LiH³⁺ in a hard spheroid

Let r₁ and r₂ be the distances from z = −1.5 and z = 1.5 on the axis. An electron is kept to r₁ + r₂ < 6, with ψ = 0 on the boundary and H = −½∇² − 1/r₁ − 3/r₂, in atomic units. Enclose E, the lowest level with L_z = 2, in the 3D continuum.

Bounds are rounded outwards (lower ones down, upper ones up), as are the least and greatest ratios before they are added. Gaps come from the printed numbers.

Removing the wall and merging the charges gives E ≥ −8/9.

With ξ, η = (r₁ ± r₂)/3 and ψ = (x + iy)² f(ξ)g(η), 2r₁r₂(H − ε)ψ/ψ = α(ξ) + β(η), where
  αf = (1 − ξ²)f″ − 6ξf′ − (4.5εξ² + 12ξ)f,
  βg = (η² − 1)g″ + 6ηg′ + (4.5εη² − 6η)g.
For positive f and g that vanish at the wall, min α + min β ≥ 0 proves E ≥ ε, and max α + max β ≤ 0 proves E ≤ ε, since (H − ε)ψ/ψ then has one sign (Barta). Put ξ = 1 + t in f and η = 1 − 2t in g, with derivatives in t from now on. When a quotient's numerator and denominator are expanded in t^j(1 − t)^(n − j), it is a weighted mean of the ratios of their coefficients.

At ε = 0.31:
  αf = −(2t + t²)f″ − (6 + 6t)f′ − (13.395 + 14.79t + 1.395t²)f, and a finite α needs f″(1) = −4f′(1),
  f = (1 − t)(77 − 103t + 50t² − 9t³) = 77 − 180t + 153t² − 59t³ + 9t⁴,
  α = (48.585 − 47.145t + 86.205t² − 151.26t³ + 63.36t⁴ + 12.555t⁵)/(77 − 103t + 50t² − 9t³),
  with ratios 48.585/77 ≈ 0.631, 195.78/282 ≈ 0.694, 383.475/408 ≈ 0.940, 310.335/293 ≈ 1.059, 73.8/105 ≈ 0.703, 12.3/15 ≈ 0.820.
  βg = −(t − t²)g″ − (3 − 6t)g′ − (4.605 − 6.42t − 5.58t²)g,
  g = 20 − 27t + 10t² + t³ − t⁴,
  β = (−11.1 + 10.735t + 17.21t² − 43.065t³ + 30.825t⁴ − 0.84t⁵ − 5.58t⁶)/(20 − 27t + 10t² + t³ − t⁴),
  with ratios −11.1/20 ≈ −0.555, −55.865/93 ≈ −0.601, −95.615/175 ≈ −0.546, −88.875/171 ≈ −0.520, −54.26/92 ≈ −0.590, −12.47/26 ≈ −0.480, −1.815/3 ≈ −0.605.
Since 0.63 − 0.61 > 0, E ≥ 0.31.

At ε = 0.37:
  αf = −(2t + t²)f″ − (6 + 6t)f′ − (13.665 + 15.33t + 1.665t²)f,
  f = (1 − t)(41 − 55t + 27t² − 5t³) = 41 − 96t + 82t² − 32t³ + 5t⁴,
  α = (15.735 − 36.955t + 57.93t² − 74.01t³ + 31.695t⁴ + 8.325t⁵)/(41 − 55t + 27t² − 5t³),
  with ratios 15.735/41 ≈ 0.384, 41.72/150 ≈ 0.278, 67.46/217 ≈ 0.311, 35.4/156 ≈ 0.227, −11.68/56 ≈ −0.209, 2.72/8 ≈ 0.340.
  βg = −(t − t²)g″ − (3 − 6t)g′ − (4.335 − 5.34t − 6.66t²)g,
  g = 27 − 34t + 7t² + 7t³ − 3t⁴,
  β = (−15.045 + 31.57t − 39.085t² + 20.595t³ − 10.995t⁴ + 30.6t⁵ − 19.98t⁶)/(27 − 34t + 7t² + 7t³ − 3t⁴),
  with ratios −15.045/27 ≈ −0.557, −58.7/128 ≈ −0.459, −106.91/242 ≈ −0.442, −120.945/235 ≈ −0.515, −93.695/125 ≈ −0.750, −18.365/35 ≈ −0.525, −2.34/4 ≈ −0.585.
Since 0.39 − 0.44 < 0, E ≤ 0.37.

Polynomials fitted to flatten α and β do better, and are checked exactly. Numerical solutions guide the fits and each ε. The ranges are taken at ε ≈ E, and gaps are relative to the rise 1.23 above the free level for charge 4. Degree 2 gave no enclosure.
degree | range of α | range of β | lower | upper | relative gap | seconds
3 | 2.5 | 0.091 | −0.07 | 0.50 | 0.46 | 0.2
4 | 0.12 | 0.0096 | 0.330 | 0.348 | 0.015 | 0.2
6 | 0.0052 | 9.0e-5 | 0.33947 | 0.34012 | 5.3e-4 | 0.1
8 | 5.3e-5 | 3.9e-7 | 0.3397945 | 0.3398011 | 5.4e-6 | 0.2
11 | 8.0e-8 | 4.6e-11 | 0.3397977912 | 0.3397978010 | 8.0e-9 | 0.2
α and β approach the separation constants 0.5361 and −0.5361 (uncertified).

Varying the wall's ξ:
wall's ξ | lower | upper
1.7 | 1.45537 | 1.45538
2 | 0.33979 | 0.33980
2.4 | −0.27068 | −0.27067
2.8 | −0.52692 | −0.52691